Sums of squares for a spin-½ chain with XXX, XZ, ZX and X terms

Each site n ∈ ℤ has a spin ½, with Pauli matrices Xₙ, Yₙ, Zₙ, and

H = Σₙ [XₙXₙ₊₁Xₙ₊₂ − XₙZₙ₊₁ − ZₙXₙ₊₁ + 0.75 Xₙ].

Bound the ground-state energy per site, e, by writing H as a constant plus squares.

Bounds are rounded outwards (lower ones down, upper ones up), but values after ≈ are rounded to the nearest. Gaps come from the printed numbers, unless stated otherwise.

Term by term, e ≥ −3.75. Anticommuting terms do better, with a term shared among its translates where that helps: (−X₁Z₂ + 0.75X₂)² = 1.5625 and (X₁X₂X₃ − 0.5Z₁X₂ − 0.5Z₂X₃)² = 1.5, so e ≥ −1.25 − √1.5 ≥ −2.475.

A square A†A has a nonnegative mean, and a Pauli string's lies in [−1, 1]. Write ≃ for equality once summed over translates.
A = 1 + 3X₂ − 2X₄ + iX₁Y₂ + iY₂X₃ + X₂X₃X₄ has A†A = 17 + 6X₂ − 4X₄ − 6X₁Z₂ − 4X₂X₃ − 6Z₂X₃ + 6X₃X₄ + 2X₁X₃ − 12X₂X₄ − 2Z₂X₄ + 2X₂X₃X₄ − 2X₁Z₂X₃X₄ ≃ 17 + 2X₁ + 2X₁X₂ − 6X₁Z₂ − 6Z₁X₂ − 10X₁X₃ − 2Z₁X₃ + 2X₁X₂X₃ − 2X₁Z₂X₃X₄.
B = 5 − 9X₂ − 10iX₁Y₂ − 10X₁Z₂ − 10iY₂X₃ − 10Z₂X₃ + 4X₂X₃X₄ has B†B = 522 + 310X₂ − 280X₁Z₂ − 280Z₂X₃ − 72X₃X₄ + 400X₁X₃ + 80Z₂X₄ + 400X₁X₂X₃ + 40X₂X₃X₄ + 80X₁Z₂X₃X₄ ≃ 522 + 310X₁ − 72X₁X₂ − 280X₁Z₂ − 280Z₁X₂ + 400X₁X₃ + 80Z₁X₃ + 440X₁X₂X₃ + 80X₁Z₂X₃X₄.
The summand of H is then ≃ (1/13) A†A + (1/520) B†B − 601/260 − (1/65) X₁X₂, so e ≥ −601/260 − 1/65 = −121/52 ≈ −2.3269.

A better choice:
C = 2 + 10X₂ − 3X₄ + 6iX₁Y₂ + 4X₁Z₂ + 6iY₂X₃ + 4Z₂X₃ has C†C = 217 + 136X₂ − 12X₄ − 104X₁Z₂ − 104Z₂X₃ + 104X₁X₃ − 60X₂X₄ + 96X₁X₂X₃ − 24Z₂X₃X₄ − 24X₁Z₂X₄ ≃ 217 + 124X₁ − 104X₁Z₂ − 104Z₁X₂ + 44X₁X₃ + 96X₁X₂X₃ − 24Z₁X₂X₃ − 24X₁Z₂X₄.
D = 9 + 6X₂ − 6X₄ − X₁Z₂ − 5Z₂X₃ − 4Z₃X₄ + 6X₂X₃X₄ has D†D = 231 + 108X₂ + 48Z₃ − 108X₄ − 18X₁Z₂ − 72X₂X₃ − 90Z₂X₃ + 72X₃X₄ − 72Z₃X₄ + 10X₁X₃ − 72X₂X₄ + 108X₂X₃X₄ − 48X₂Z₃X₄ + 60Z₂X₃X₄ + 12X₁Z₂X₄ + 8X₁Z₂Z₃X₄ ≃ 231 + 48Z₁ − 18X₁Z₂ − 162Z₁X₂ − 62X₁X₃ + 108X₁X₂X₃ − 48X₁Z₂X₃ + 60Z₁X₂X₃ + 12X₁Z₂X₄ + 8X₁Z₂Z₃X₄.
E = 3 + 2X₂ − 2X₄ − 2X₁Z₂ − 2X₂Z₃ + 2X₂X₃X₄ has E†E = 29 + 12X₂ − 8Z₃ − 12X₄ − 12X₁Z₂ − 8X₂X₃ − 12X₂Z₃ + 8X₃X₄ − 8X₂X₄ + 12X₂X₃X₄ + 8X₂Z₃X₄ + 8X₁Z₂X₄ ≃ 29 − 8Z₁ − 24X₁Z₂ − 8X₁X₃ + 12X₁X₂X₃ + 8X₁Z₂X₃ + 8X₁Z₂X₄.
The summand of H is then ≃ (5/844) C†C + (1/422) D†D + (3/211) E†E − 1895/844 + (13/844) X₁ + (1/211) X₁X₂X₃ − (4/211) X₁Z₂Z₃X₄, so e ≥ −1895/844 − 13/844 − 1/211 − 4/211 = −482/211 ≈ −2.2844.

Matrix-product states of bond dimension χ give e ≤ −2.21571 (χ = 2) and −2.216320 (χ = 4 to 32). From its unrounded means, the best has ⟨C†C⟩ = 3.93, ⟨D†D⟩ = 3.8 and ⟨E†E⟩ = 1.107. With their weights these contribute 0.0233 + 0.0090 + 0.0157 = 0.0480 to its excess of about 0.0680 over −482/211, and the leftover strings the rest. The best product state found has −2.190739, which puts the correlation energy at about 0.025581. Gaps to −2.216320 below are fractions of that.

A semidefinite program finds the best squares built from all strings, of limited length, in a window of sites, with leftover terms of H bounded by their size:

most factors | most sites spanned | window | strings | e ≥ | gap | time
1 | 1 | 4 | 13 | −3.107 | 35× | 0.02 s
1 | 1 | 12 | 37 | −3.105 | 35× | 0.03 s
2 | 2 | 4 | 40 | −2.227 | 42% | 0.04 s
2 | 2 | 10 | 112 | −2.2178 | 5.8% | 0.4 s
2 | 3 | 6 | 100 | −2.21691 | 2.3% | 0.3 s
3 | 3 | 4 | 112 | −2.227 | 42% | 0.2 s
3 | 3 | 6 | 208 | −2.21687 | 2.2% | 2 s
2 | 3 | 10 | 184 | −2.216400 | 0.31% | 3 s

So −2.216400 ≤ e ≤ −2.216320. The lower bound comes from the row (2, 3, 10), by a separate certificate that is not printed. The row (2, 3, 6) falls from −2.21691 to −2.21698 when the squares may not use Xₙ anywhere, −2.21695 without Yₙ, −2.21695 without XₙXₙ₊₁, −2.21694 without XₙYₙ₊₁, −2.21694 without YₙXₙ₊₁ and −2.21694 without Zₙ. Dropping XₙZₙ₊₁ or ZₙXₙ₊₁ alone widens its unrounded gap by under 4%. Other strings, which it uses no more than these, were not tested.

uncertified mean | best row's optimum | trial state
XₙXₙ₊₁Xₙ₊₂ | −0.715 | −0.715
XₙZₙ₊₁ | 0.414 | 0.414
ZₙXₙ₊₁ | 0.414 | 0.414
Xₙ | −0.898 | −0.898
Zₙ | −0.411 | −0.411
XₙXₙ₊₂ | 0.816 | 0.816
XₙZₙ₊₁Xₙ₊₂ | −0.410 | −0.411
ZₙXₙ₊₁Xₙ₊₂ | −0.357 | −0.357
XₙZₙ₊₁Xₙ₊₃ | −0.357 | −0.357